Flux 0 or π in the spinless t–V model on the chain of edge-sharing hexagons

Spinless fermions move on an infinite one-dimensional lattice with sites A, B, C and D in each cell. Each cell's bonds, with the far end's cell offset in brackets, are of two types:
  α (legs): A–B, C–D, B–A(1), D–C(1)
  β (rungs): A–C
Coordination numbers are 3 for A and C, and 2 for B and D.

  H = Σ_bonds [−t T_ij + V n_i n_j],

with T_ij = c†_i c_j + h.c. and n_i = c†_i c_i. Here t = 1 and V = 1. In a second model t has the opposite sign on D–C(1), in every cell. Which has the lower ground-state energy per site e, at n = 1/8, 1/4, 1/2, 5/8 and 3/4 fermions per site?

Bounds are rounded outwards (lower ones down, upper ones up). Gaps come from the printed numbers.

Only the product of signs around a ring matters. The mean diagonal element of the k-th power of the matrix −t_ij sums closed walks of k steps. For k = 2 to 8 it is 2.5, 0, 10.5, 0, 53.5, 0 and 298.5 in the first model, and 2.5, 0, 10.5, 0, 47.5, 0 and 218.5 in the second, so rings of six sites tell them apart.

Lower bounds come from Anderson's argument. In a symmetry-averaged state equivalent terms have equal means, so one cell of H − μ Σ n_i has the same mean as any cluster operator h with the same total coefficient for each type of term. That mean is at least the lowest level of h over all particle numbers. The equivalent sites are A ~ C and B ~ D. In the second model the symmetries may change signs of c, so within a type a hopping on a reversed bond counts with a minus sign. The coefficients are optimized on the sites A0 B0 A1 B1 C1 A2, and then on B0 D0 A1 B1 C1 D1 A2 B2 C2 D2 A3 B3 C3, in 3 s a point. Sites are named by position, so B1 is site B of cell 1. Upper bounds are from matrix-product states of bond dimension up to 56. The gap between the two is given relative to the energy that the upper bound gains over uncorrelated sites, filled at random.

For the first model at n = 1/2, with sites numbered from 1 as listed, the coefficients on six sites, at μ = 0.9, round to
  h = −0.33(T_12 + T_46)/2 − 3.67(T_23 + T_34)/2 − T_35 + 0.35(n_1 n_2 + n_4 n_6)/2 + 3.65(n_2 n_3 + n_3 n_4)/2 + n_3 n_5 − 0.06(n_1 + n_6)/2 − 1.43 n_3 − 0.31 n_5 − 1.8(n_2 + n_4)/2.
With 0, 1, 2, … fermions the lowest levels are about 0.00, −3.93, −4.118, −4.118, −3.95, −3.72, 1.40. The proved minimum gives e ≥ [−4.1182 + 0.9 × 2]/4 ≥ −0.5796. A separate certificate, not shown, has less rounded coefficients, and its own minimum over all particle numbers gives −0.5795.

The table's other lower bounds, including all those on 13 sites, come from separate certificates that are not shown. Unless stated otherwise, what follows uses the better lower bound in each row.
n | model | lower bound, 6 sites | lower bound, 13 sites | upper bound | uncorrelated sites | gap
1/8 | first | −0.3203 | −0.3007 | −0.2939 | 0.0195 | 2.2%
1/8 | second | −0.3203 | −0.2762 | −0.2708 | 0.0195 | 1.9%
1/4 | first | −0.5511 | −0.4879 | −0.4715 | 0.0781 | 3.0%
1/4 | second | −0.5511 | −0.5157 | −0.5102 | 0.0781 | 0.93%
1/2 | first | −0.5795 | −0.5316 | −0.5126 | 0.3125 | 2.3%
1/2 | second | −0.5795 | −0.5244 | −0.5033 | 0.3125 | 2.6%
5/8 | first | −0.3573 | −0.3101 | −0.2952 | 0.4883 | 1.9%
5/8 | second | −0.3573 | −0.2928 | −0.2709 | 0.4883 | 2.9%
3/4 | first | 0.0342 | 0.0945 | 0.0973 | 0.7031 | 0.46%
3/4 | second | 0.0342 | 0.0610 | 0.0637 | 0.7031 | 0.42%

The second energy minus the first lies, at
  n = 1/8: between −0.2762 + 0.2939 = 0.0177 and −0.2708 + 0.3007 = 0.0299, so the first model is lower.
  n = 1/4: between −0.5157 + 0.4715 = −0.0442 and −0.5102 + 0.4879 = −0.0223, so the second model is lower.
  n = 1/2: between −0.5244 + 0.5126 = −0.0118 and −0.5033 + 0.5316 = 0.0283, so these bounds do not decide. The trial energies differ by 0.0093.
  n = 5/8: between −0.2928 + 0.2952 = 0.0024 and −0.2709 + 0.3101 = 0.0392, so the first model is lower.
  n = 3/4: between 0.0610 − 0.0973 = −0.0363 and 0.0637 − 0.0945 = −0.0308, so the second model is lower.
The 6-site bound has no ring in it, so it cannot tell the models apart. By continuity the two energies cross between n = 1/8 and 1/4, and between n = 1/4 and 5/8, and between n = 5/8 and 3/4.